Band minimum with Rashba spin–orbit coupling and a Zeeman term, in an oblique lattice with plane group p2

A spin-½ particle in the infinite plane has H = p² + 1.5 p₁σy − 1.5 p₂σx + 0.8 σz + V, where p₁ and p₂ are the components of −i∇ along ∇x and across it (on the side of ∇y), and

V = −0.5 C₁ − 0.3 C₂
C₁ = cos x
C₂ = cos(x + y)

The coordinates are the phases bᵢ·r of the cell's reciprocal basis, so ∇² = ∂x² + 0.5∂x∂y + 1.5∂y², with energies in units of ħ²b₁²/2m. Reciprocal vectors G = (h, j) have integer entries, and |G|² = h² + 0.5hj + 1.5j². Bound its least energy E₁ over all Bloch vectors. Γ is the point k = 0.

Bounds are rounded outwards (lower ones down, upper ones up), and squared distances are rounded up. Percentages come from the printed numbers.

Term by term, V ≥ v = −(0.5×1 + 0.3×1) = −0.8. First bound E₀, the least energy of p² + V, whose eigenfunction is positive and so fully symmetric.

function | t = p² | mean square
f₁ = 1 | 0 | 1
f₂ = cos x | 1 | 1/2
f₃ = cos y | 1.5 | 1/2
f₄ = cos(x + y) | 3 | 1/2
f₅ = cos 2x | 4 | 1/2
f₆ = cos(2x + y) | 6.5 | 1/2

C₁f₁ = f₂
C₂f₁ = f₄
Vf₁ = −0.5 f₂ − 0.3 f₄
C₁f₂ = (1/2) f₁ + (1/2) f₅
C₂f₂ = (1/2) f₃ + (1/2) f₆
Vf₂ = −0.25 f₁ − 0.15 f₃ − 0.25 f₅ − 0.15 f₆

Orthogonal to f₁ and f₂, p² + V ≥ t + v ≥ 1.5 − 0.8 = 0.7. So E = −0.135 is a lower bound if the Schur complement of p² + V − E on f₁ and f₂ is nonnegative. Each other function lowers that by at most the product of its couplings over t + v − E, which leaves [[a, b], [b, c]], with
a = 0.135 − 0.045/2.335 ≥ 0.1157
c = 0.5675 − 0.01125/0.835 − 0.03125/3.335 − 0.01125/5.835 ≥ 0.5427
b = −0.25
As a > 0 and ac ≥ b², E₀ ≥ −0.135. From above, f₁ + u f₂ has energy (−0.5 u + 0.5 u²)/(1 + 0.5 u²), and u = 0.45 gives E₀ ≤ −0.112. More functions give −0.130 ≤ E₀ ≤ −0.129.

Without V the least energy is min [p² − √(2.25 p² + 0.64)] = −3049/3600, so E₁ ≥ −1.65. Multiplying the minimizing spinor plane wave by that eigenfunction gives E₁ ≤ E₀ − 3049/3600 ≤ −0.97. Completing squares, H = (p₁ + 0.75σy)² + (p₂ − 0.75σx)² − 1.125 + 0.8σz + V. A gauge field, even a matrix one, can't bring the kinetic energy below that of the spinor's modulus, so this diamagnetic inequality gives E₁ ≥ E₀ − 1.125 − 0.8 ≥ −2.06. Or give a share s of p² to the spin terms and the rest to V, and add the two parts' least energies. These rows include the best of s = 0.1, 0.2, …, 0.9:

s | spin part ≥ | lattice part ≥ | E₁ ≥
0.6 | −1.11 | −0.26 | −1.37
0.8 | −0.94 | −0.38 | −1.32

V's symmetries, with the spin turned to match, leave 1/2 of the zone, a polygon with corners (3/23, −12/23), (−3/23, 12/23), (14/23, −10/23), (9/23, 10/23) and (9/23, −13/23). Keep 78 spinor waves, and use H ≥ p² − 1.5 |p| − 1.6 on the rest, with |p| ≥ |G| − max |k|, in a Schur complement at energy 0.6, to get a lower matrix. Cut the domain into cells, and let μ be the lower matrix's least eigenvalue at k, which is at most the lowest band there. For any point c, μ − |k − c|² is concave in k, so its least value at the corners bounds the whole cell. With rounded entries, eight triangles give E₁ ≥ −1.27:

corners | μ there | c | squared distance to c | least difference
(0, 0), (−3/23, 12/23), (9/46, 5/23) | −1.12, −1.14, −1.14 | (−0.07, 0.27) | 0.11, 0.10, 0.07 | −1.24
(3/23, −12/23), (0, 0), (6/23, −1/23) | −1.14, −1.12, −1.13 | (0.15, −0.27) | 0.10, 0.12, 0.11 | −1.24
(3/23, −12/23), (14/23, −10/23), (6/23, −1/23) | −1.14, −1.15, −1.13 | (0.3, −0.33) | 0.11, 0.10, 0.12 | −1.25
(3/23, −12/23), (14/23, −10/23), (9/23, −13/23) | −1.14, −1.15, −1.15 | (0.38, −0.48) | 0.08, 0.07, 0.02 | −1.22
(9/46, 5/23), (−3/23, 12/23), (9/23, 10/23) | −1.14, −1.14, −1.15 | (0.14, 0.44) | 0.08, 0.08, 0.07 | −1.22
(6/23, −1/23), (0, 0), (9/23, 10/23) | −1.13, −1.12, −1.15 | (0.21, 0.23) | 0.11, 0.15, 0.12 | −1.27
(6/23, −1/23), (1/2, 0), (9/23, 10/23) | −1.13, −1.14, −1.15 | (0.33, 0.21) | 0.11, 0.08, 0.09 | −1.24
(6/23, −1/23), (14/23, −10/23), (1/2, 0) | −1.13, −1.15, −1.14 | (0.5, −0.23) | 0.09, 0.07, 0.08 | −1.22

Ritz's value at about (0.559, −0.391), found by the bisection below, gives E₁ ≤ −1.146628. The slack is the distance to the best upper bound, as a share of E₀ − E₁ ≈ 1.02. Now bisect the worst cell repeatedly, each half keeping its parent's bound if that is better. Here the corner values and distances aren't rounded.

method | E₁ ≥ | slack | time
diamagnetic | −2.06 | 90% | –
sharing, s = 0.8 | −1.32 | 17% | –
three triangles | −1.55 | 40% | 16 ms
eight triangles | −1.27 | 12% | 57 ms
30 triangles | −1.167 | 2.0% | 0.2 s
120 triangles | −1.1483 | 0.16% | 0.8 s
500 triangles | −1.146647 | 0.0019% | 3.2 s

So −1.146647 ≤ E₁ ≤ −1.146628. At Γ the band is at least −1.113, so the minimum isn't there. The spin terms gain between 1.20 and 1.21 times what they do without V. At other couplings:

spin–orbit terms times | E₀ − E₁ | without V | a near-best k
0.5 | [0.82, 0.83] | 0.80 | (0, 0)
1 | [1.01, 1.02] | 0.85 | (0.56, −0.39)
1.5 | [1.61, 1.62] | 1.39 | (0.09, −0.23)